Bound states of a network with nine attractive vertices and one lead

The wires are AB, AC, AD, BH, GJ, IJ of length 1; BE, FH of length 2; CF, DG, EF, GI of length 3. A half-infinite lead starts at F. A continuous ψ has the energy ∫ψ′² + Σαψ(vertex)², with α = −1 at B, C, D, E, F, G, H, I and J; α = 0 at A. Count the levels λ = −κ² below the continuum, and bound them.

Bounds on λ and κ are rounded outwards (lower ones down, upper ones up), and for the supersolution κ coth κℓ is rounded down and κ/sinh κℓ up. Percentages and factors come from the printed bounds, and are rounded up.

For given vertex values, named after the vertices, the least energy is approached with ψ linear on the wires and nearly constant on the leads:

3A² + 3B²/2 + C²/3 + D²/3 − E²/6 + F²/6 + 2G²/3 + H²/2 + I²/3 + J² − 2AB − 2AC − 2AD − BE − 2BH − 2CF/3 − 2DG/3 − 2EF/3 − FH − 2GI/3 − 2GJ − 2IJ
= (1/3)(C − 3A − F)² + (1/3)(D − 3A − G)² − (1/6)(E + 3B + 2F)² + (1/2)(H − 2B − F)² + (B − A)² − 4(A + F/4 + G/4)² + (1/4)(F + G)² + (1/3)(G − I − 3J)² − 2(J + I)² + 2I².

With three negative squares, there are exactly three negative levels.

Cutting every wire at its midpoint lowers all levels, and forcing ψ = 0 at a vertex's neighbours raises the lowest. Either way, each attractive vertex is left at the centre of a star, whose κ solves one equation.

vertex | cut star | pinned star
B | κ[2 tanh(κ/2) + tanh(κ)] = 1, κ ≤ 0.745 | unbound: Σ1/ℓ = 5/2 ≥ 1
C, D, I | κ[tanh(κ/2) + tanh(3κ/2)] = 1, κ ≤ 0.816 | unbound: Σ1/ℓ = 4/3 ≥ 1
E | κ[tanh(κ) + tanh(3κ/2)] = 1, κ ≤ 0.714 | κ[coth(2κ) + coth(3κ)] = 1, κ ≥ 0.323
F | κ[1 + tanh(κ) + 2 tanh(3κ/2)] = 1, κ ≤ 0.406 | unbound: Σ1/ℓ = 7/6 ≥ 1
G | κ[tanh(κ/2) + 2 tanh(3κ/2)] = 1, κ ≤ 0.589 | unbound: Σ1/ℓ = 5/3 ≥ 1
H | κ[tanh(κ/2) + tanh(κ)] = 1, κ ≤ 0.888 | unbound: Σ1/ℓ = 3/2 ≥ 1
J | κ[2 tanh(κ/2)] = 1, κ ≤ 1.044 | unbound: Σ1/ℓ = 2 ≥ 1

So −1.09 ≤ λ₁ ≤ −0.104.

For given vertex values, the least energy plus κ²∫ψ² is a quadratic form. Its matrix Q has the diagonal α + κ×(leads) + Σκ coth κℓ and the off-diagonals −κ/sinh κℓ. At κ = 0.8, (κ coth κℓ, κ/sinh κℓ) is (1.204, 0.901) for ℓ = 1; (0.867, 0.337) for ℓ = 2; (0.813, 0.147) for ℓ = 3. Rounded down and applied to (7, 6, 7, 15, 4, 2, 60, 6, 100, 103), Q gives

A: 3.612×7 − 0.901×(6 + 7 + 15) = 0.056
B: 2.275×6 − 0.901×(7 + 6) − 0.337×4 = 0.589
C: 1.017×7 − 0.901×7 − 0.147×2 = 0.518
D: 1.017×15 − 0.901×7 − 0.147×60 = 0.128
E: 0.680×4 − 0.337×6 − 0.147×2 = 0.404
F: 2.293×2 − 0.147×(7 + 4) − 0.337×6 = 0.947
G: 1.830×60 − 0.147×(15 + 100) − 0.901×103 = 0.092
H: 1.071×6 − 0.901×6 − 0.337×2 = 0.346
I: 1.017×100 − 0.147×60 − 0.901×103 = 0.077
J: 1.408×103 − 0.901×(60 + 100) = 0.864

Such a positive vector with no negative row (a supersolution) makes Q positive semidefinite, so λ₁ ≥ −0.64. In general Q has one negative pivot for each level below −κ². Take the pivots from A to J.

At κ = 0.797 they are 3.61, 2.05, 0.764, 0.682, 0.615, 2.21, 1.79, 0.515, 1.00, 0.0024, and at 0.796 the negative one is J's −0.0019, so −0.6353 ≤ λ₁ ≤ −0.6336.
At κ = 0.68 they are 3.45, 1.83, 0.570, 0.429, 0.385, 1.67, 1.48, −0.012, 0.848, 0.107, and at 0.679 the negative ones are H's −0.020 and J's −0.15, so −0.4624 ≤ λ₂ ≤ −0.4610.
At κ = 0.412 they are 3.17, 1.42, 0.183, −0.530, 0.054, 0.845, 0.431, −1.20, 0.566, 0.018, and at 0.411 the negative ones are D's −0.54, H's −1.5 and J's −0.16, so −0.16975 ≤ λ₃ ≤ −0.16892.

Against those upper bounds, κ² of the deepest cut stars overstates the binding energies by at most 73%, 72% and a factor of 4.0, and the supersolution, with κ set just above the numerical ground state's, overstates the first by at most 1.1%.

With R the inverse of the zero-energy form's matrix, changing one α by −1/Rᵥᵥ makes that form singular, and a level passes through zero.

vertex | α | Rᵥᵥ | the count becomes
A | 0 | 0 | 3 for every α
B | −1 | 1 | 4 for α < −2
C | −1 | 3/2 | 4 for α < −5/3
D | −1 | 7/2 | 4 for α < −9/7 ≈ −1.29
E | −1 | 9 | 4 for α < −10/9 ≈ −1.11
F | −1 | 9/2 | 4 for α < −11/9 ≈ −1.22
G | −1 | 1/2 | 4 for α < −3
H | −1 | 13/2 | 4 for α < −15/13 ≈ −1.15
I | −1 | 1/2 | 4 for α < −3
J | −1 | 0 | 3 for every α